The lowest π level of BHe⁶⁺ at R = 1.9, by local energies

In atomic units and in the 3D continuum, one electron has h = −∇²/2 − 5/r₁ − 2/r₂, with the two centres fixed 1.9 apart. Bound its lowest energy E with angular momentum 1 about the axis.

Final and intermediate bounds are rounded outwards (lower ones down, upper ones up), with their coefficients and those of P rounded in the safe direction. Gaps come from the printed bounds.

1. The united atom. Giving the centres 5/7 and 2/7 of the kinetic energy makes h an average of two atoms of charge 7, whose lowest level here has n = 2: E ≥ −7²/8 = −6.125.

2. Separation. Put ξ = (r₁ + r₂)/1.9, η = (r₂ − r₁)/1.9, x = (1 − η)/2 and ψ = ρe^(iφ)·(ξ + c)^σ·e^(βη − pξ)P(x), with σ = 13.3/(2p) − 2. Then hψ/ψ + 2p²/1.9² = (GP/P − f)/(2r₁r₂), where y = 1/(ξ + c),
f = σ[2pc + σ + 3 − 2(p(c² − 1) + c(σ + 1))y + (σ − 1)(c² − 1)y²] and GP = x(1 − x)(4(p² − β²)P + 4βP′ − P″) + (1 − 2x)((4β − 5.7)P − 2P′).
By Barta's inequality, P > 0 and GP ≥ P·max f prove that h, at angular momentum 1, is at least −2p²/R², with R the distance between the centres. P comes from the power series, and a polynomial is nonnegative on [0, 1] if its coefficients' running sums are. Here ρ and φ are cylindrical coordinates.
At p = 3, σ = 13.3/6 − 2 ≈ 0.21667, and c = 0.8 gives f ≤ 1.74 + 0.05y + 0.07y² ≤ 1.79 for 0 < y ≤ 1/1.8.
With β = 1.5, P = 1 − 0.8x + 3.2x² has GP − 1.79P = 0.11 + 0.392x + 22.312x² + 67.68x³ − 86.4x⁴, with running sums 0.11, 0.502, 22.814, 90.494, 4.094.
So E ≥ −2·3²/1.9² = −1800/361 ≥ −4.98615.
At p = 2.77, σ = 13.3/5.54 − 2 ≈ 0.40072, and c = 0.79 gives f ≤ 3.117 − 0.052y + 0.091y² ≤ 3.117 for 0 < y ≤ 1/1.79.
With β = 1.8, P = 1 − 0.81x + 1.16x² + 0.21x³ + 1.14x⁴ has GP − 3.117P = 0.003 + 0.00937x + 0.076084x² − 0.076318x³ + 40.8976x⁴ − 19.761612x⁵ − 20.214024x⁶, with running sums 0.003, 0.01237, 0.088454, 0.012136, 40.909736, 21.148124, 0.9341.
So E ≥ −2·2.77²/1.9² ≥ −4.25092.
At p = 2.743, σ = 13.3/5.486 − 2 ≈ 0.42435, and c = 0.784 gives f ≤ 3.2783 − 0.0506y + 0.0942y² ≤ 3.2796 for 0 < y ≤ 1/1.784.
With β = 1.8, P = 1 − 0.89x + 0.95x² − 0.15x³ + 0.46x⁴ + 0.34x⁵ has GP − 3.2796P = 0.0004 + 0.05204x − 0.02003044x² + 0.12754064x³ − 0.0504316x⁴ + 21.06001556x⁵ − 15.31634352x⁶ − 5.82630664x⁷, with running sums 0.0004, 0.05244, 0.03240956, 0.1599502, 0.1095186, 21.16953416, 5.85319064, 0.026884.
So E ≥ −2·2.743²/1.9² ≥ −4.16845.
At p = 2.736, σ = 13.3/5.472 − 2 ≈ 0.43056, and c = 0.783 gives f ≤ 3.3218 − 0.0529y + 0.0949y² ≤ 3.3220 for 0 < y ≤ 1/1.783.
With β = 1.8, P = 1 − 0.911x + 0.906x² − 0.226x³ + 0.328x⁴ + 0.145x⁵ + 0.232x⁶ has GP − 3.3220P = 0.003426x + 0.005767776x² − 0.004509472x³ + 0.017872512x⁴ − 0.010127664x⁵ + 13.364846528x⁶ − 9.240897792x⁷ − 3.940005888x⁸, with running sums 0, 0.003426, 0.009193776, 0.004684304, 0.022556816, 0.012429152, 13.37727568, 4.136377888, 0.196372.
So E ≥ −2·2.736²/1.9² = −4.1472.

3. A trial state. Take ρe^(iφ)·e^(−2.55ξ)Y with Y = 1 + 1.8η + 2η² + 2η³ + η⁴. The volume element is (ξ² − η²)dξ dη. So for charges Z₁ and Z₂ and a decay rate w in ξ, ⟨h⟩ = 2⟨w²(ξ² − 1) + (1 − η²)Y′²/Y² − R(Z₁ + Z₂)ξ − R(Z₁ − Z₂)η⟩/(R²⟨ξ² − η²⟩), with separate averages over ξ and η. The prefactor is harmonic, so it only changes the weights. The weight (ξ² − 1)e^(−5.1ξ) on ξ > 1 gives ⟨ξ⟩ = 1477/1037 and ⟨ξ²⟩ ≈ 2.117099. Also
Y² = 1 + 3.6η + 7.24η² + 11.2η³ + 13.2η⁴ + 11.6η⁵ + 8η⁶ + 4η⁷ + η⁸ and (1 − η²)Y′² = 3.24 + 14.4η + 34.36η² + 48η³ + 30.4η⁴ − 14.4η⁵ − 52η⁶ − 48η⁷ − 16η⁸.
The weight (1 − η²)Y² has mean about 2.660456 on |η| < 1, and gives ⟨η⟩ ≈ 0.5897718, ⟨η²⟩ ≈ 0.4291360 and ⟨(1 − η²)Y′²/Y²⟩ ≈ 2.444863. So
⟨h⟩ ≈ 2(2.55²·1.117099 + 2.444863 − 13.3·1.424301 − 5.7·0.5897718)/(1.9²(2.117099 − 0.4291360)), and ⟨h⟩ ≤ −4.13424.

Result: −4.1472 ≤ E ≤ −4.13424. Relative to the trial state's total binding, 4.13424, the gaps are 48.2% (united atom), 20.6% (P of degree 2), 2.8% (P of degree 4), 0.83% (P of degree 5) and 0.31% (P of degree 6). Numerical separation gives −4.13573 (uncertified), 0.01147 above the lower bound and 0.00149 below the upper. At p = 2.736, the best functions of ξ and η would have max f ≈ 3.31779 and min GP/P ≈ 3.35261 (uncertified), where the proof has 3.3220 for both.
With the centres' own energy 10/1.9, the total lies between 1.11595 and 1.12892, at least 4.24095 above the separated limit −25/8.

Second case. One electron has h = −∇²/2 − 5/r₁ − 2/r₂, with the two centres fixed 2.9 apart.

1. The united atom. As in the last case.

2. Separation. Put ξ = (r₁ + r₂)/2.9, η = (r₂ − r₁)/2.9, x = (1 − η)/2 and ψ = ρe^(iφ)·(ξ + c)^σ·e^(βη − pξ)P(x), with σ = 20.3/(2p) − 2. Then hψ/ψ + 2p²/2.9² = (GP/P − f)/(2r₁r₂), where y = 1/(ξ + c),
f = σ[2pc + σ + 3 − 2(p(c² − 1) + c(σ + 1))y + (σ − 1)(c² − 1)y²] and GP = x(1 − x)(4(p² − β²)P + 4βP′ − P″) + (1 − 2x)((4β − 8.7)P − 2P′).
At p = 4.5, σ = 20.3/9 − 2 ≈ 0.25556, and c = 0.9 gives f ≤ 2.91 − 0.14y + 0.04y² ≤ 2.91 for 0 < y ≤ 1/1.9.
With β = 2.5, P = 1 − 0.9x + 7x² + 8.6x³ has GP − 2.91P = 0.19 + 0.249x + 0.47x² + 683.154x³ − 190.76x⁴ − 481.6x⁵, with running sums 0.19, 0.439, 0.909, 684.063, 493.303, 11.703.
So E ≥ −2·4.5²/2.9² = −4050/841 ≥ −4.8157.
At p = 4.3, σ = 20.3/8.6 − 2 ≈ 0.36047, and c = 0.86 gives f ≤ 3.88 − 0.03y + 0.07y² ≤ 3.89 for 0 < y ≤ 1/1.86.
With β = 2.8, P = 1 − 0.7x + 4.6x² + 6.8x³ + 22x⁴ has GP − 3.89P = 0.01 + 0.333x − 0.034x² + 1.168x³ + 1402.26x⁴ − 448.08x⁵ − 937.2x⁶, with running sums 0.01, 0.343, 0.309, 1.477, 1403.737, 955.657, 18.457.
So E ≥ −2·4.3²/2.9² = −3698/841 ≥ −4.3972.
At p = 4.07, σ = 20.3/8.14 − 2 ≈ 0.49386, and c = 0.84 gives f ≤ 5.103 − 0.055y + 0.074y² ≤ 5.103 for 0 < y ≤ 1/1.84.
With β = 3, P = 1 − 0.91x + 1.79x² + 1.39x³ + 4.97x⁴ + 9.92x⁵ has GP − 5.103P = 0.017 + 0.00033x + 0.082794x² + 0.08075x³ − 0.15875x⁴ + 811.081608x⁵ − 510.88698x⁶ − 300.175232x⁷, with running sums 0.017, 0.01733, 0.100124, 0.180874, 0.022124, 811.103732, 300.216752, 0.04152.
So E ≥ −2·4.07²/2.9² ≥ −3.9394.
At p = 4.009, σ = 20.3/8.018 − 2 ≈ 0.53180, and c = 0.832 gives f ≤ 5.4259 − 0.0431y + 0.0767y² ≤ 5.4259 for 0 < y ≤ 1/1.832.
With β = 3.1, P = 1 − 0.863x + 0.964x² + 0.068x³ + 0.991x⁴ + 1.633x⁵ + 3.122x⁶ has GP − 5.4259P = 0.0001 + 0.0005757x − 0.000595212x² + 0.000326748x³ + 0.008334796x⁴ − 0.005391648x⁵ + 298.740964208x⁶ − 216.891445564x⁷ − 80.698467528x⁸, with running sums 0.0001, 0.0006757, 0.000080488, 0.000407236, 0.008742032, 0.003350384, 298.744314592, 81.852869028, 1.1544015.
So E ≥ −2·4.009²/2.9² ≥ −3.8222.

3. A trial state. Take ρe^(iφ)·e^(−3.75ξ)Y with Y = 1 + 2.4η + 5η² + 10η³ + 7η⁴. The weight (ξ² − 1)e^(−7.5ξ) on ξ > 1 gives ⟨ξ⟩ = 109/85 and ⟨ξ²⟩ = 2147/1275. Also
Y² = 1 + 4.8η + 15.76η² + 44η³ + 87η⁴ + 133.6η⁵ + 170η⁶ + 140η⁷ + 49η⁸ and (1 − η²)Y′² = 5.76 + 48η + 238.24η² + 686.4η³ + 1216η⁴ + 945.6η⁵ − 676η⁶ − 1680η⁷ − 784η⁸.
The weight (1 − η²)Y² has mean about 14.126153 on |η| < 1, and gives ⟨η⟩ ≈ 0.723752, ⟨η²⟩ ≈ 0.560341 and ⟨(1 − η²)Y′²/Y²⟩ ≈ 4.79907. So
⟨h⟩ ≈ 2(3.75²·0.68392 + 4.79907 − 20.3·1.28235 − 8.7·0.723752)/(2.9²(1.68392 − 0.560341)), and ⟨h⟩ ≤ −3.7911.

Result: −3.8222 ≤ E ≤ −3.7911. Relative to the trial state's total binding, 3.7911, the gaps are 61.6% (united atom), 27.0% (P of degree 3), 16.0% (P of degree 4), 3.9% (P of degree 5) and 0.82% (P of degree 6). Numerical separation gives −3.8013 (uncertified). At p = 4.009, the best functions of ξ and η would have max f ≈ 5.42284 and min GP/P ≈ 5.51975 (uncertified), where the proof has 5.4259 for both.
With the centres' own energy 10/2.9, the total lies between −0.3740 and −0.3428, at least 2.751 above the separated limit −25/8.